Raising a lower bound a few operators at a time: two C–H σ bonds and one lone pair of pyrrolidine with its C5–H14 bond stretched to 2.75 Å

Pyrrolidine (C₄H₉N, SMILES C1CCNC1, with its heavy atoms numbered from the left), with its C5–H14 bond stretched from 1.09 to 2.75 Å. Bond lengths in Å: C5–H13 1.09. We keep 6 electrons in 5 localized RHF/6-31G orbitals, and freeze the other 34. Filled in the mean field: 1 = σ(C5–H13), 2 = sp(N), 3 = σ(C5–H14). Empty: 4 = σ*(C5–H14), 5 = σ*(C5–H13).

Let a_p and b_p remove an up and a down electron from orbital p, and E_pq = a_p†a_q + b_p†b_q. Then H = Σ h_pq E_pq + ½ Σ (pq|rs) (E_pq E_rs − δ_qr E_ps) is defined by these rounded integrals, with h_pq = h_qp and (pq|rs) = (qp|rs) = (rs|pq). Any others are set to zero. That can drop small repulsion integrals, apart from their mean field, which we add to h. With that and the rounding, this H is only a model of the active space. Energies are in millihartree.
h11 = −2508, h22 = −2132, h33 = −1617, h44 = −1781, h55 = −1583, h12 = −10, h13 = −10, h14 = −14, h15 = −164, h23 = −92, h24 = 12, h25 = −2, h34 = −324, h35 = −29, h45 = −39
(11|11) = 702, (11|22) = 265, (11|33) = 273, (11|44) = 386, (11|55) = 646, (22|22) = 698, (22|33) = 206, (22|44) = 281, (22|55) = 262, (33|33) = 398, (33|44) = 378, (33|55) = 267, (44|44) = 445, (44|55) = 377, (55|55) = 646
(12|12) = 2, (13|13) = 14, (14|14) = 29, (15|15) = 160, (23|23) = 5, (24|24) = 29, (25|25) = 2, (34|34) = 155, (35|35) = 10, (45|45) = 21
(11|12) = −9, (11|13) = −13, (11|14) = −7, (11|15) = 14, (11|23) = 28, (11|24) = 28, (11|25) = 7, (11|34) = 134, (11|35) = 26, (11|45) = −3, (22|12) = 3, (22|13) = −2, (22|14) = −4, (22|15) = 35, (22|23) = 3, (22|24) = −94, (22|25) = −13, (22|34) = 62, (22|35) = −2, (22|45) = −7, (33|12) = 3, (33|13) = 14, (33|14) = 16, (33|15) = 43, (33|23) = −6, (33|24) = 30, (33|25) = 3, (33|34) = −47, (33|35) = −4, (33|45) = 9, (44|12) = 2, (44|13) = 11, (44|14) = 12, (44|15) = 88, (44|23) = 11, (44|24) = 29, (44|25) = 2, (44|34) = 49, (55|12) = −8, (55|13) = −14, (55|14) = −6, (55|15) = −11, (55|23) = 26, (55|24) = 26, (55|25) = 7, (55|34) = 130, (55|35) = 24, (55|45) = −6
(12|13) = 4, (12|14) = 6, (12|15) = 4, (12|45) = 4, (13|14) = 19, (13|15) = 14, (13|25) = 2, (13|34) = 3, (13|35) = 6, (13|45) = 13, (14|15) = 7, (14|25) = 4, (14|34) = 4, (14|35) = 11, (14|45) = 21, (15|23) = 8, (15|24) = 10, (15|25) = −4, (15|34) = 44, (15|35) = −10, (15|45) = −4, (23|24) = 3, (23|34) = 27, (23|45) = −2, (24|25) = 3, (25|35) = 3, (25|45) = 4, (34|35) = 9, (34|45) = −6, (35|45) = 12

E₀ is the lowest energy of this finite-basis H for 6 electrons with total spin 0. ⟨H⟩ is linear in the moments γ_pq = ⟨E_pq⟩ and Γ(pq|rs) = ⟨E_pq E_rs⟩ − δ_qr γ_ps, the spin-free one- and two-electron reduced density matrices (RDMs). As H is real, we can take the state to be real, with γ_pq = γ_qp and Γ(pq|rs) = Γ(rs|pq) = Γ(qp|sr). Minimizing ⟨H⟩ over all values of the moments that meet a chosen set of necessary conditions is a semidefinite program, and gives a lower bound (the variational 2-RDM method, or bootstrap).

Our operators are the excitations E_pq, the triplet excitations M_pq = √6 b_p†a_q, the singlet pairs S_pq = b_q a_p + b_p a_q, the triplet pairs T_pq = √6 a_q a_p, the hole pairs S† and T†, and c_p = √2 a_p and c†. The square roots only clear fractions. Averaging a state over all directions of its spin leaves γ and Γ unchanged, so we always do so, for trial states too. Then γ and Γ determine the averages of our operators' products. Normal ordering gives
⟨E_pq†E_rs⟩ = δ_pr γ_qs + Γ(qp|rs)
⟨M_pq†M_rs⟩ = 3δ_pr γ_qs − Γ(qp|rs) − 2Γ(qs|rp)
⟨S_pq†S_rs⟩ = Γ(pr|qs) + Γ(ps|qr)
For holes, add 2δ_pq w_rs + 2δ_rs w_pq − δ_ps w_rq − δ_rq w_ps to each Γ(pq|rs), where w = δ − γ.

The N-representability conditions that we impose are:
- Sum rules, two for the number of electrons and one for the total spin: Σ γ_pp = 6, Σ_r Γ(pq|rr) = 5γ_pq and Σ_r Γ(pr|rq) = −γ_pq.
- Box bounds: 0 ≤ γ_pp ≤ 2, 0 ≤ Γ(pp|qq) ≤ 4, and any other γ is within ±1 and Γ within ±2.
- ⟨A†A⟩ ≥ 0 for each single operator A above.
- The square O†O has ⟨O†O⟩ ≥ 0 for every real combination O of the operators in a chosen basis, so that their moment matrix ⟨A†B⟩ is positive semidefinite. It has a block for each type of operator, and the constant 1 counts as type E. Complete blocks give the P (S, T), Q (S†, T†) and G (E, M) conditions.

This H is small enough to diagonalize, so we do that first. To make a trial state, we take the main kets of the exact lowest state, and optimize and round their amplitudes. This trial state, which we don't normalize, gives an upper bound. In its kets, pq creates the singlet pair a_p†b_q† + a_q†b_p†, and pp creates a_p†b_p†.
ψ = 100|11 22 33⟩ − 40|11 22 44⟩ + 11|11 22 34⟩ − 9|22 33 55⟩ − 4|11 22 45⟩ + 4|22 44 55⟩ − 3|11 24 33⟩ − 2|11 23 44⟩ + 2|13 22 45⟩ + 2|15 22 44⟩ − |11 33 44⟩ − |15 22 34⟩ − |22 34 55⟩
Its energy is U ≈ −7862.886, and its correlation energy, counted from its first ket, is 81. The orbitals hold 1.98, 2.00, 1.70, 0.30 and 0.02 electrons. By the gap we mean U minus the lower bound, and by a gain or loss a rise or fall of the lower bound. We also solve with complete blocks beforehand, and use that bound and E₀ to judge our progress and decide when to stop.

We start with the operators that come nearest to annihilating ψ, those whose ⟨A†A⟩ in ψ is under 0.5 times its average over all states with this number and spin:
Block E: all but the constant, E11, E22, E33, E41, E42, E43, E51, E52 and E53
Block M: all but M31, M32, M34, M41, M42, M43, M51, M52, M53 and M54
Block S: all but S11, S12, S13, S22, S23 and S33
Block S†: all but S33†, S35†, S44†, S45† and S55†
Block T: all but T12, T13 and T23
Block T†: all but T35† and T45†
Block c: c4, c5
Block c†: c1†, c2†, c3†
The bound is then −8996.

At each step we look for single operators or small groups that would rule out the current minimizer, and shortlist them, mainly by cheap estimates that use ψ. We try each candidate by solving again, and keep the one that raises the bound most per operator. Those that we show or work through are picked afterwards: the winner, and a sample that favours large gains and violations. Choices are made before rounding, and ties or very near ties are broken arbitrarily. Gains, losses and computed bounds follow from the rounded gaps, so a very small gain or loss shows as zero. Moments, matrix entries, weights and other diagnostics are each rounded from unrounded values, so they can disagree in the last digits, or show as zero when small. Numbers are computed in floating point unless they are called proved. Proved bounds are rounded outwards, and the windows between them come from the printed numbers, as do percentages. By the minimizer we mean the optimal moments, taken near their analytic centre if they aren't unique.

In tables, O combines the new operators, and perhaps some already in the basis, so that its square has a negative average at the minimizer.

Steps 1 and 2, showing only what we keep:
step | gap | add | O | ⟨O†O⟩ | in ψ | gain
1 | 1133 | E51 | E14 + E15 + E51 | −6.0 | 1.6 | 560
2 | 573 | E43 | E14 + E35 + E43 | −6.1 | 1.6 | 264

The dual solution is a certificate: it writes ⟨H⟩ as the bound plus nonnegative terms, such as weighted squares. A term's slack is its value in ψ, so the slacks add up to the gap and show where the bound, or ψ, falls short. In a tight certificate, an operator's square can therefore have a large weight only if the operator nearly annihilates ψ. A certificate's split into squares isn't unique, so squares that we quote in different places can come from different splits.

Step 3. The gap is 309. We try 38 candidates, and show 6.
Slack in each block or other part of the certificate, leaving out any that rounds to zero: box bounds 223, E 52, M 7, S 23, S† 2, T 1, T† 1.
Terms with most slack, taking at most one from each block: 29(2 + Γ(14|14)) has 58; 29(2 + Γ(24|24)) has 58.
add | O | ⟨O†O⟩ | in ψ | gain
E41 | E41 + 0.9 E14 + 0.9 E25 | −5.8 | 1.7 | 120
M41 | M14 − 0.7 M41 | −6.2 | 2.5 | 113
M42 | M25 − 0.7 M42 | −6.3 | 2.5 | 83
M52 | M25 + M35 − M52 | −18 | 5.9 | 41
S33 | S55 + 0.8 S33 | −5.1 | 2.2 | 61
S44† | S22† + 0.8 S44† | −5.1 | 2.1 | 124
We keep S44†, which puts a singlet pair into σ*(C5–H14). The new certificate has S44† in the square of S24† − 0.98 S11† − 0.98 S22† − 0.45 S44† + …, with weight 17, and its cross terms with S44† supply all of the coefficient 29 of Γ(24|24) in ⟨H⟩.

Step 4. The gap is 184.8. We try 37 candidates, and show 10.
The minimizer has Γ(33|34) = 0.69 (0.18 in ψ; coefficient −94 in ⟨H⟩, counting every term with this moment), Γ(34|34) = −1.18 (−0.67 in ψ; coefficient 155 in ⟨H⟩), γ34 = 0.43 (0.11 in ψ; coefficient −648 in ⟨H⟩), γ33 = 1.56, γ44 = 0.44, Γ(33|33) = 1.17 and Γ(34|43) = 0.32. For O = E34 + 0.6 E43 − 0.5 E33,
⟨O†O⟩ = [γ44 + Γ(34|43)] + 0.36[γ33 + Γ(34|43)] + 0.25[γ33 + Γ(33|33)] + 1.2Γ(34|34) − [γ34 + Γ(33|34)] − 0.6Γ(33|34) = 0.76 + 0.68 + 0.68 − 1.42 − 1.12 − 0.41 = −0.83, against 0.57 in ψ.
Adding E33 gains 23.1.
Other candidates:
add | O | ⟨O†O⟩ | in ψ | gain
E41 | E25 + 0.7 E41 | −2.1 | 0.83 | 60.3
E53 | E53 + 0.9 E14 + 0.9 E25 | −5.7 | 1.7 | 72.5
M41 | M35 − 0.4 M41 | −1.0 | 0.72 | 55.1
M52 | M24 + M25 − M52 | −18 | 5.9 | 41.5
M53 | M25 − 0.7 M53 | −6.2 | 2.5 | 57.5
S13 | S45 + 0.7 S13 | −2.2 | 0.73 | 42.2
S33 | S55 + 0.8 S33 | −4.9 | 2.2 | 53.6
S33†, S45†, S55† | S22† + 0.7 S55† + 0.6 S33† + 0.6 S45† | −12 | 2.6 | 174.5
S45† | S22† + 0.8 S45† | −5.4 | 1.1 | 66.8
We keep E53, which moves an electron from σ(C5–H14) to σ*(C5–H13).

Step 5. The gap is 112.3. We try 32 candidates, and show 8.
Slack by part: box bounds 32, E 43, M 7, S 21, S† 7, T 1, T† 1.
Terms with most slack: the square of E15 + 0.53 E34 + 0.36 E43 + 0.3 E51 + … with weight 202 has 24; the square of S44 + 0.63 S34 + 0.08 S55 − 0.07 S35 + … with weight 55 has 20.
The minimizer has Γ(34|34) = −1.17 (−0.67 in ψ; coefficient 155 in ⟨H⟩), Γ(33|33) = 1.18 (1.68 in ψ), γ33 = 1.56, γ44 = 0.45 and Γ(44|44) = 0.13. For O = S33† + 0.6 S44†,
⟨O†O⟩ = [4 − 4γ33 + 2Γ(33|33)] + 0.36[4 − 4γ44 + 2Γ(44|44)] + 2.4Γ(34|34) = 0.12 + 0.89 − 2.81 = −1.80, against 0.15 in ψ.
Adding S33† gains 50.9.
Other candidates:
add | O | ⟨O†O⟩ | in ψ | gain
E42 | E25 + 0.7 E42 | −2.0 | 0.83 | 11.7
E52 | E24 + E25 + E52 | −6.1 | 2.0 | 31.0
M42 | M25 − 0.7 M42 | −6.1 | 2.5 | 26.7
M51 | M24 − 0.5 M51 | −2.6 | 1.5 | 27.7
M52 | M24 − 0.6 M52 | −5.1 | 2.1 | 29.0
S12 | S45 + 0.6 S12 | −1.7 | 0.73 | 15.6
S45† | S22† + 0.8 S45† | −5.4 | 1.1 | 29.8
We keep S33†, which puts a singlet pair into σ(C5–H14). To see why S33† and S44† go together, note that S33†|11 22 44⟩ = S44†|11 22 33⟩. These kets have amplitudes −40 and 100 in ψ, so they cancel in S33† + 0.4 S44†. Its square averages to 0.013 in ψ, against 0.55 for S33† alone. The new certificate has S33† in the square of S33† − 0.47 S34† + 0.35 S44† − 0.11 S13† + …, with weight 93, and its cross terms with S33† supply 131 of the coefficient 155 of Γ(34|34) in ⟨H⟩.

Step 6. The gap is 61.4. We try 30 candidates, and show 8.
Terms with most slack: 8.0(2 + Γ(14|25)) has 16; 6.0(2 + Γ(24|25)) has 12; the square of E15 + 0.21 E51 + 0.13 E24 + 0.13 E34 + … with weight 375 has 11.
The off-diagonal moments that lower the minimizer's energy most, relative to ψ, are γ34 = 0.17 (0.11 in ψ; coefficient −648 in ⟨H⟩), Γ(15|15) = −0.39 (−0.18 in ψ; coefficient 160 in ⟨H⟩), Γ(14|25) = −2 (0.00 in ψ; coefficient 8 in ⟨H⟩) and Γ(15|33) = −0.16 (−0.01 in ψ; coefficient 86 in ⟨H⟩).
The minimizer has Γ(24|25) = −2 (0.00 in ψ; coefficient 6 in ⟨H⟩), Γ(25|25) = −2 (0.00 in ψ; coefficient 2 in ⟨H⟩), γ22 = 2.00, γ44 = 0.30, γ45 = 0.05, γ55 = 0.06, Γ(24|42) = −0.30, Γ(24|52) = −0.05 and Γ(25|52) = −0.06. For O = E24 + E25 + E52,
⟨O†O⟩ = [γ44 + Γ(24|42)] + [γ55 + Γ(25|52)] + [γ22 + Γ(25|52)] + 2[γ45 + Γ(24|52)] + 2Γ(24|25) + 2Γ(25|25) = 0.00 + 0.00 + 1.94 + 0.00 − 4.00 − 4.00 = −6.06, against 2.0 in ψ.
Adding E52 would constrain Γ(14|25), Γ(24|25) and Γ(25|25), whose box-bound terms have slack 16 + 12 + 4 = 32. It gains 31.2.
Other candidates:
add | O | ⟨O†O⟩ | in ψ | gain
E42 | E25 + 0.7 E42 | −2.0 | 0.83 | 11.7
M42 | M25 − 0.7 M42 | −5.9 | 2.5 | 26.9
M43 | M15 − M33 − 0.3 M43 | −0.26 | 0.21 | 2.6
M52 | M25 − 0.6 M52 | −5.1 | 2.1 | 29.4
S11 | S55 + 0.2 S11 | −0.15 | 0.047 | 8.6
S22 | S55 + 0.6 S22 | −3.4 | 1.5 | 15.4
S45† | S22† + 0.8 S45† | −5.3 | 1.1 | 33.2
We keep S45†, which puts a singlet pair into σ*(C5–H14) and σ*(C5–H13). The new certificate has S45† in the square of S13† + 0.65 S33† + 0.55 S14† + 0.48 S12† + 0.18 S45† + …, with weight 46, and its cross terms with S45† supply all of the coefficient 8 of Γ(14|25) in ⟨H⟩.

If a square averages to −v at the minimizer, forcing it up to zero should raise the bound by about kv²/2, where k is its stiffness. A new operator often gains more than that, since it allows other squares too. One extra solve gives the stiffness of every square: 1/k = gᵀ(∇²Φ)⁻¹g, where g is the gradient of that average with respect to the independent moments, and Φ = −μ Σ log det is the interior-point solver's barrier, summed over the blocks and scalar inequalities, at the central path's point with μ = gap/200. These estimates can be a poor guide, so we leave them out at steps where box bounds account for much of the gap, and out of a step's table, or its set of worked examples, if that has an estimate far above the gap.

Step 7. The gap is 28.17. We try 31 candidates, and show 5.
Slack by part: box bounds 4.0, E 12.1, M 1.7, S 2.6, S† 6.5, T 0.9, T† 0.4.
Terms with most slack: the square of E15 + 0.2 E51 + 0.12 E23 + 0.1 E34 + … with weight 389 has 10; the square of S11† − 0.16 S24† − 0.15 S15† − 0.12 S14† + … with weight 96 has 4.2; 2.0(2 + Γ(25|25)) has 4.0.
(a) The minimizer has Γ(25|25) = −2 (0.00 in ψ; coefficient 2 in ⟨H⟩), γ22 = 2.00, γ55 = 0.06, Γ(22|55) = 0.12 and Γ(25|52) = −0.06. For O = M25 − 0.6 M52,
⟨O†O⟩ = [3γ55 − 2Γ(22|55) − Γ(25|52)] + 0.36[3γ22 − 2Γ(22|55) − Γ(25|52)] + 3.6Γ(25|25) = 0.00 + 2.10 − 7.20 = −5.10, against 2.1 in ψ.
Adding M52 would give the enlarged matrix the lowest eigenvalue −3.8, whose eigenvector's square has stiffness 4.0, which suggests a gain of 29, except that a gain can't exceed the gap. It gains 4.00.
(b) The minimizer has Γ(35|35) = −0.14 (0.00 in ψ; coefficient 10 in ⟨H⟩), Γ(33|33) = 1.66, Γ(34|34) = −0.67, Γ(44|44) = 0.25, Γ(45|45) = −0.02 and Γ(55|55) = 0.01. For O = S44 + 0.9 S55 + 0.5 S33,
⟨O†O⟩ = 2Γ(44|44) + 1.62Γ(55|55) + 0.5Γ(33|33) + 3.6Γ(45|45) + 2Γ(34|34) + 1.8Γ(35|35) = 0.50 + 0.02 + 0.83 − 0.07 − 1.34 − 0.25 = −0.31, against 0.067 in ψ.
Adding S33 would give eigenvalue −0.20 and stiffness 100, so we expect 2.0. It gains 4.90.
(c) The minimizer has Γ(22|22) = 2.00. For O = S55 + 0.6 S22,
⟨O†O⟩ = 2Γ(55|55) + 0.72Γ(22|22) + 2.4Γ(25|25) = 0.02 + 1.44 − 4.80 = −3.34, against 1.5 in ψ.
Adding S22 would give eigenvalue −2.5 and stiffness 9.2, so we expect 29, except that a gain can't exceed the gap. It gains 3.99.
Gains from other candidates: E52 → 4.14; S55† → 18.19.
We keep S55†, which puts a singlet pair into σ*(C5–H13). Note that S11†|22 33 55⟩ = S55†|11 22 33⟩. These kets have amplitudes −9 and 100 in ψ, so they cancel in S11† + 0.09 S55†. Its square averages to 0.00013 in ψ, against 0.033 for S11† alone. The new certificate has S55† in the square of S11† − 0.16 S15† − 0.16 S25† + 0.13 S55† + …, with weight 150, and its cross terms with S55† supply 79 of the coefficient 160 of Γ(15|15) in ⟨H⟩.

Step 8. The gap is 9.98. We try 32 candidates, and show 8.
(a) The minimizer has Γ(45|45) = −0.030 (0.000 in ψ; coefficient 21 in ⟨H⟩), Γ(35|35) = −0.027 (0.000 in ψ; coefficient 10 in ⟨H⟩), Γ(33|33) = 1.67, Γ(34|34) = −0.67, Γ(44|44) = 0.262 and Γ(55|55) = 0.01. For O = S44 + 0.8 S55 + 0.4 S33,
⟨O†O⟩ = 2Γ(44|44) + 1.28Γ(55|55) + 0.32Γ(33|33) + 3.2Γ(45|45) + 1.6Γ(34|34) + 1.28Γ(35|35) = 0.524 + 0.013 + 0.534 − 0.096 − 1.072 − 0.035 = −0.132, against 0.028 in ψ.
Adding S33 would give eigenvalue −0.10 and stiffness 160, so we expect 0.80. It gains 1.64.
(b) The minimizer has γ45 = 0.041 (0.027 in ψ; coefficient −78 in ⟨H⟩) and Γ(34|35) = −0.048 (−0.066 in ψ; coefficient 18 in ⟨H⟩). For A = E34, B = E35, C = E43 and D = E33,
⟨A†A⟩ = γ44 + Γ(34|43) = 0.314
⟨A†B⟩ = γ45 + Γ(34|53) = 0.039, ⟨B†B⟩ = γ55 + Γ(35|53) = 0.017
⟨A†C⟩ = Γ(34|34) = −0.674, ⟨B†C⟩ = Γ(34|35) = −0.048, ⟨C†C⟩ = γ33 + Γ(34|43) = 1.72
⟨A†D⟩ = γ34 + Γ(33|34) = 0.334, ⟨B†D⟩ = γ35 + Γ(33|35) = −0.02, ⟨C†D⟩ = Γ(33|34) = 0.21, ⟨D†D⟩ = γ33 + Γ(33|33) = 3.37
So O = A − 0.7B + 0.4C − 0.1D has ⟨O†O⟩ = −0.022, against 0.018 in ψ.
Adding E33 would give eigenvalue −0.023 and stiffness 1200, so we expect 0.32. It gains 0.56.
Gains from other candidates: M41 → 0.32; M51 → 0.83; M54 → 0.19; S11 → 1.56; T13 → 0.13; T35† and T45† → 0.26.
We keep S33, which takes a singlet pair from σ(C5–H14). Note that S44|11 22 44⟩ = S33|11 22 33⟩. These kets have amplitudes −40 and 100 in ψ, so they cancel in S44 + 0.4 S33. Its square averages to 0.0067 in ψ, against 0.54 for S44 alone. The new certificate has S33 in the square of S34 − 0.55 S44 − 0.34 S33 − 0.13 S55 + …, with weight 41, and its cross terms with S33 supply 30 of the coefficient 155 of Γ(34|34) in ⟨H⟩.

Step 9. The gap is 8.34. We try 29 candidates, and show 9.
Terms with most slack: the square of M45 + 0.76 M21 − 0.64 M35 − 0.25 M33 + … with weight 25 has 1.3; the square of E15 + 0.14 E21 + 0.14 E24 + 0.12 E34 + … with weight 362 has 1.0.
Off the diagonal, the energy is lowered most by Γ(15|15) = −0.22 (−0.18 in ψ; coefficient 160 in ⟨H⟩), γ34 = 0.117 (0.108 in ψ; coefficient −648 in ⟨H⟩) and Γ(15|22) = −0.09 (−0.04 in ψ; coefficient 70 in ⟨H⟩).
add | lowest eigenvector of the enlarged matrix | eigenvalue −v | eigenvector's square in ψ | k | kv²/2 | gain
E11, E33 | 0.6 E55 − 0.4 E33 + 0.4 E11 − 0.4 E44 + … | −0.019 | 0.0025 | 2800 | 0.51 | 1.86
E22 | 0.5 E34 − 0.5 E25 − 0.4 E13 − 0.08 E22 + … | −0.0046 | 0.0049 | 1900 | 0.02 | 0.05
E22, E33 | 0.4 E33 − 0.4 E22 + 0.4 E44 − 0.3 E55 + … | −0.0092 | 0.0083 | 4300 | 0.18 | 0.52
E42 | 0.9 E15 + 0.4 E24 − 0.2 E14 + 0.03 E42 + … | −0.0010 | 0.0032 | 44000 | 0.02 | 0.08
M51 | 0.9 M15 − 0.3 M44 + 0.2 M33 − 0.1 M51 + … | −0.037 | 0.012 | 1000 | 0.68 | 0.77
M54 | 0.7 M25 + 0.4 M45 − 0.3 M44 − 0.05 M54 + … | −0.0016 | 0.018 | 4400 | 0.01 | 0.03
S11 | S55 + 0.2 S44 + 0.1 S11 + 0.09 S35 + … | −0.040 | 0.0033 | 1900 | 1.5 | 1.31
S13 | 0.6 S55 − 0.5 S45 + 0.5 S44 − 0.06 S13 + … | −0.0044 | 0.019 | 6400 | 0.06 | 0.08
T45† | 0.6 T34† − 0.5 T25† + 0.5 T24† + 0.03 T45† + … | −0.0041 | 0.0025 | 4900 | 0.04 | 0.08
We keep S11, which takes a singlet pair from σ(C5–H13). Note that S55|22 33 55⟩ = S11|11 22 33⟩. These kets have amplitudes −9 and 100 in ψ, so they cancel in S55 + 0.09 S11. Its square averages to 0.00021 in ψ, against 0.033 for S55 alone. The new certificate has S11 in the square of S55 + 0.19 S44 − 0.15 S15 + 0.1 S11 + …, with weight 57.

Step 10. The gap is 7.03. We try 29 candidates, and show 11.
(a) The minimizer has Γ(33|34) = 0.197 (0.183 in ψ; coefficient −94 in ⟨H⟩). For A = M33, B = M11 and C = M43,
⟨A†A⟩ = 3γ33 − 3Γ(33|33) = 0.070
⟨A†B⟩ = −Γ(11|33) − 2Γ(13|31) = −0.014, ⟨B†B⟩ = 3γ11 − 3Γ(11|11) = 0.012
⟨A†C⟩ = −3Γ(33|34) = −0.591, ⟨B†C⟩ = −Γ(11|34) − 2Γ(13|41) = 0.00, ⟨C†C⟩ = 3γ33 − 2Γ(33|44) − Γ(34|43) = 5.02
So O = A + 0.7B + 0.1C has ⟨O†O⟩ = −0.012, against 0.0064 in ψ.
Adding M43 would give eigenvalue −0.023 and stiffness 1100, so we expect 0.29. It gains 0.39.
(b) The minimizer has Γ(13|35) = 0.05 (0.01 in ψ; coefficient 12 in ⟨H⟩) and Γ(14|35) = −0.10 (−0.02 in ψ; coefficient 22 in ⟨H⟩). For A = S13†, B = S12†, C = S35† and D = S45†,
⟨A†A⟩ = 2 − γ11 − γ33 + Γ(11|33) + Γ(13|31) = 0.0215
⟨A†B⟩ = −γ23 + Γ(11|23) + Γ(12|31) = 0.0051, ⟨B†B⟩ = 2 − γ11 − γ22 + Γ(11|22) + Γ(12|21) = 0.002
⟨A†C⟩ = −γ15 + Γ(13|35) + Γ(15|33) = 0.047, ⟨B†C⟩ = Γ(13|25) + Γ(15|23) = −0.022, ⟨C†C⟩ = 2 − γ33 − γ55 + Γ(33|55) + Γ(35|53) = 0.28
⟨A†D⟩ = Γ(14|35) + Γ(15|34) = −0.189, ⟨B†D⟩ = Γ(14|25) + Γ(15|24) = −0.045, ⟨C†D⟩ = −γ34 + Γ(34|55) + Γ(35|54) = −0.12, ⟨D†D⟩ = 2 − γ44 − γ55 + Γ(44|55) + Γ(45|54) = 1.70
So O = A − 0.7B − 0.2C + 0.1D has ⟨O†O⟩ = −0.0081, against 0.015 in ψ.
Adding S35† would give eigenvalue −0.012 and stiffness 1700, so we expect 0.12. It gains 0.72.
Gains from other candidates: E22 → 0.23; E33 → 0.28; E42 → 0.22; M34 → 0.42; M34, M43 and M51 → 1.21; M34 and M51 → 0.90; M51 → 0.48; S13 → 0.36; T35† → 0.06.
We keep S35†, which puts a singlet pair into σ(C5–H14) and σ*(C5–H13).

Step 11. The gap is 6.31. We try 31 candidates, and show 9.
Slack by part: E 1.4, M 0.3, S 1.0, S† 2.8, T 0.5, T† 0.3.
add | eigenvector | −v | in ψ | k | kv²/2 | gain
E11, E33 | 0.4 E55 + 0.4 E34 − 0.4 E33 − 0.4 E14 + … | −0.0079 | 0.0030 | 11000 | 0.34 | 0.78
E11, E33, E41 | 0.5 E14 − 0.4 E55 − 0.4 E34 + 0.4 E33 + … | −0.0090 | 0.0052 | 8300 | 0.34 | 0.94
E11, E33, E42 | 0.5 E34 + 0.4 E55 − 0.4 E33 − 0.3 E14 + … | −0.0091 | 0.0026 | 10000 | 0.41 | 0.96
E22 | 0.6 E15 − 0.5 E34 + 0.4 E14 + 0.08 E22 + … | −0.0027 | 0.0050 | 5500 | 0.02 | 0.04
E33 | 0.6 E34 − 0.5 E15 − 0.4 E14 − 0.09 E33 + … | −0.0033 | 0.0058 | 5700 | 0.03 | 0.06
M34, M43, M51 | 0.7 M15 + 0.6 M34 − 0.2 M43 + 0.1 M33 + … | −0.074 | 0.010 | 170 | 0.47 | 0.92
M34, M51 | 0.6 M15 − 0.5 M44 + 0.4 M33 − 0.3 M55 + … | −0.044 | 0.0047 | 380 | 0.37 | 0.62
M43 | 0.5 M44 − 0.5 M33 + 0.5 M55 − 0.1 M43 + … | −0.018 | 0.0072 | 1300 | 0.21 | 0.35
S23 | 0.7 S34 − 0.6 S44 − 0.3 S33 + 0.07 S23 + … | −0.0069 | 0.0060 | 9700 | 0.23 | 0.38
We keep E11 and E33. The sum E11 + E55 counts the electrons in σ(C5–H13) and σ*(C5–H13) together, and that number fluctuates much less than its parts: its variance is 0.0027 in ψ, against 0.036 for E11 alone. The new certificate has E11 in the square of E34 − 0.68 E33 + 0.66 E55 + 0.56 E11 + 0.39 E43 + …, with weight 67, and its cross terms with E11 supply 106 of the coefficient 268 of Γ(11|34) in ⟨H⟩.

Step 12. The gap is 5.53. We try 27 candidates, and show 8.
Terms with most slack: the square of S14† − 0.54 S11† − 0.37 S25† − 0.33 S13† + … with weight 61 has 1.2; the square of E15 + 0.14 E34 + 0.13 E24 + 0.13 E44 + … with weight 368 has 0.6; the square of T15 − 0.1 T14 − 0.08 T35 − 0.05 T25 + … with weight 143 has 0.44.
(a) The minimizer has Γ(14|45) = −0.007 (0.009 in ψ; coefficient 42 in ⟨H⟩) and Γ(15|15) = −0.199 (−0.180 in ψ; coefficient 160 in ⟨H⟩). For A = M15, B = M44 and C = M51,
⟨A†A⟩ = 3γ55 − 2Γ(11|55) − Γ(15|51) = 0.063
⟨A†B⟩ = −2Γ(14|45) − Γ(15|44) = 0.048, ⟨B†B⟩ = 3γ44 − 3Γ(44|44) = 0.08
⟨A†C⟩ = −3Γ(15|15) = 0.60, ⟨B†C⟩ = −2Γ(14|45) − Γ(15|44) = 0.05, ⟨C†C⟩ = 3γ11 − 2Γ(11|55) − Γ(15|51) = 5.91
So O = A − 0.5B − 0.1C has ⟨O†O⟩ = −0.021, against 0.012 in ψ.
Adding M51 would give eigenvalue −0.021 and stiffness 860, so we expect 0.19. It gains 0.28.
(b) The minimizer has Γ(44|55) = 0.031 (0.012 in ψ) and Γ(33|55) = 0.020 (0.030 in ψ). For A = M55, B = M33, C = M44 and D = M43,
⟨A†A⟩ = 3γ55 − 3Γ(55|55) = 0.016
⟨A†B⟩ = −Γ(33|55) − 2Γ(35|53) = 0.013, ⟨B†B⟩ = 3γ33 − 3Γ(33|33) = 0.069
⟨A†C⟩ = −Γ(44|55) − 2Γ(45|54) = −0.022, ⟨B†C⟩ = −Γ(33|44) − 2Γ(34|43) = −0.069, ⟨C†C⟩ = 3γ44 − 3Γ(44|44) = 0.080
⟨A†D⟩ = −Γ(34|55) − 2Γ(35|54) = −0.001, ⟨B†D⟩ = −3Γ(33|34) = −0.575, ⟨C†D⟩ = 3γ34 − 3Γ(34|44) = 0.574, ⟨D†D⟩ = 3γ33 − 2Γ(33|44) − Γ(34|43) = 5.03
So O = A − 0.8B + 0.8C − 0.2D has ⟨O†O⟩ = −0.022, against 0.018 in ψ.
Adding M43 would give eigenvalue −0.015 and stiffness 1700, so we expect 0.19. It gains 0.30.
Gains from other candidates: E41 → 0.16; E42 → 0.18; M34, M43 and M51 → 1.16; S13 → 0.04; S23 → 0.01; T35† → 0.04.
We keep M34, M43 and M51. Note that M15|22 33 55⟩ = −M51|11 22 33⟩. These kets have amplitudes −9 and 100 in ψ, so they cancel in M15 − 0.09 M51. Its square averages to 0.0023 in ψ, against 0.051 for M15 alone. The new certificate has M51 in the square of M15 + 0.19 M24 − 0.17 M35 − 0.1 M51 + …, with weight 73, and its cross terms with M51 supply 44 of the coefficient 160 of Γ(15|15) in ⟨H⟩.

Step 13. The gap is 4.37. We try 22 candidates, and show 7.
Off the diagonal, the energy is lowered most by Γ(15|22) = −0.071 (−0.037 in ψ; coefficient 70 in ⟨H⟩), Γ(15|33) = −0.033 (−0.007 in ψ; coefficient 86 in ⟨H⟩) and Γ(14|33) = −0.06 (0.00 in ψ; coefficient 32 in ⟨H⟩).
add | eigenvector | −v | in ψ | k | kv²/2 | gain
E42 | 0.8 E15 + 0.3 E24 − 0.2 E34 + 0.05 E42 + … | −0.0042 | 0.0043 | 22000 | 0.19 | 0.40
M41 | 0.6 M25 + 0.5 M11 − 0.4 M44 − 0.04 M41 + … | −0.0056 | 0.011 | 4600 | 0.07 | 0.14
M53 | 0.5 M34 − 0.5 M15 + 0.3 M44 − 0.04 M53 + … | −0.0023 | 0.010 | 3100 | 0.01 | 0.03
M54 | 0.7 M15 − 0.3 M44 + 0.3 M11 − 0.05 M54 + … | −0.00065 | 0.0039 | 16000 | <0.01 | 0.01
S13 | 0.7 S45 − 0.5 S55 + 0.3 S34 + 0.06 S13 + … | −0.0035 | 0.0043 | 3800 | 0.02 | 0.03
S22 | 0.5 S55 + 0.5 S44 + 0.5 S15 + 0.009 S22 + … | −0.00031 | 0.0033 | 21000 | <0.01 | 0.01
T35† | 0.7 T34† − 0.6 T12† − 0.2 T15† + 0.09 T35† + … | −0.0023 | 0.0015 | 5600 | 0.01 | 0.02
We keep E42, which moves an electron from sp(N) to σ*(C5–H14).

With 16 operators added, the bound is −7866.86 and the gap is 3.97. We stop here, because little is left to gain in this way.

To judge what completing one block would gain, we can add up kv²/2 over the negative eigenvectors that it would have at the last minimizer:
block | lowest eigenvalue | Σ kv²/2 | gain
E | −0.0027 | 0.06 | 0.18
M | −0.012 | 0.15 | 0.30
S | −0.0074 | 0.12 | 0.16
T | −0.000044 | <0.01 | 0.01
T† | −0.0028 | 0.05 | 0.10
Completing every block, which gives all of P, Q and G, would leave a gap of 3.41. Adding the T1 and T2 conditions as well, ⟨O†O + OO†⟩ ≥ 0 for every cubic O, would leave 1.388.

Call an orbital full if it holds over 1.5 electrons in ψ, empty if under 0.5, and otherwise half-full. This is what the bound loses when a whole class of operators is taken out of the basis, leaving aside the constant and any linear operators:
block | takes electrons from | puts them into | operators | loss
E | full | full | 8 | 4.77
E | empty | full | 6 | 88.4
E | full | empty | 4 | 80.8
E | empty | empty | 4 | 2.42
M | full | full | 7 | 0.19
M | empty | full | 6 | 1.09
M | full | empty | 2 | 1.09
M | empty | empty | 3 | 0.07
S | full, full | – | 2 | 0.80
S | empty, full | – | 6 | 0.40
S | empty, empty | – | 3 | 1.37
S† | – | full, full | 6 | 22.60
S† | – | empty, full | 6 | 3.80
S† | – | empty, empty | 3 | 13.29
T | empty, full | – | 6 | 0.40
T | empty, empty | – | 1 | 0.00
T† | – | full, full | 3 | 0.04
T† | – | empty, full | 5 | 0.13

The sum-of-squares certificate for the conditions that we chose, rounded to rational numbers and verified in exact arithmetic, proves E₀ ≥ −7866.86. These are some of its main squares:
weight | operator | slack
399 | E15 + 0.12 E21 + 0.11 E34 + 0.11 E44 + … | 0.50
81 | M15 + 0.2 M24 − 0.17 M35 + 0.13 M23 + … | 0.20
74 | S11† − 0.14 S12† + 0.12 S13† + 0.12 S34† + … | 0.42
59 | S33† + 0.36 S44† − 0.35 S34† + 0.11 S14† + … | 0.13
57 | E34 − 0.79 E33 + 0.77 E55 + 0.69 E11 + … | 0.26
11 | S15 + 0.92 S34 + 0.88 S44 + 0.7 S55 + … | 0.10
Since E15 puts an electron into the nearly full σ(C5–H13), it nearly annihilates ψ, and its square averages to only 0.020 there.

With the trial state, we have proved −7866.86 ≤ E₀ ≤ −7862.88, a window of 3.98, or 4.9% of ψ's correlation energy. Our earlier diagonalization gave E₀ ≈ −7864.27, so the lower bound is off by 2.59 and the upper by 1.39.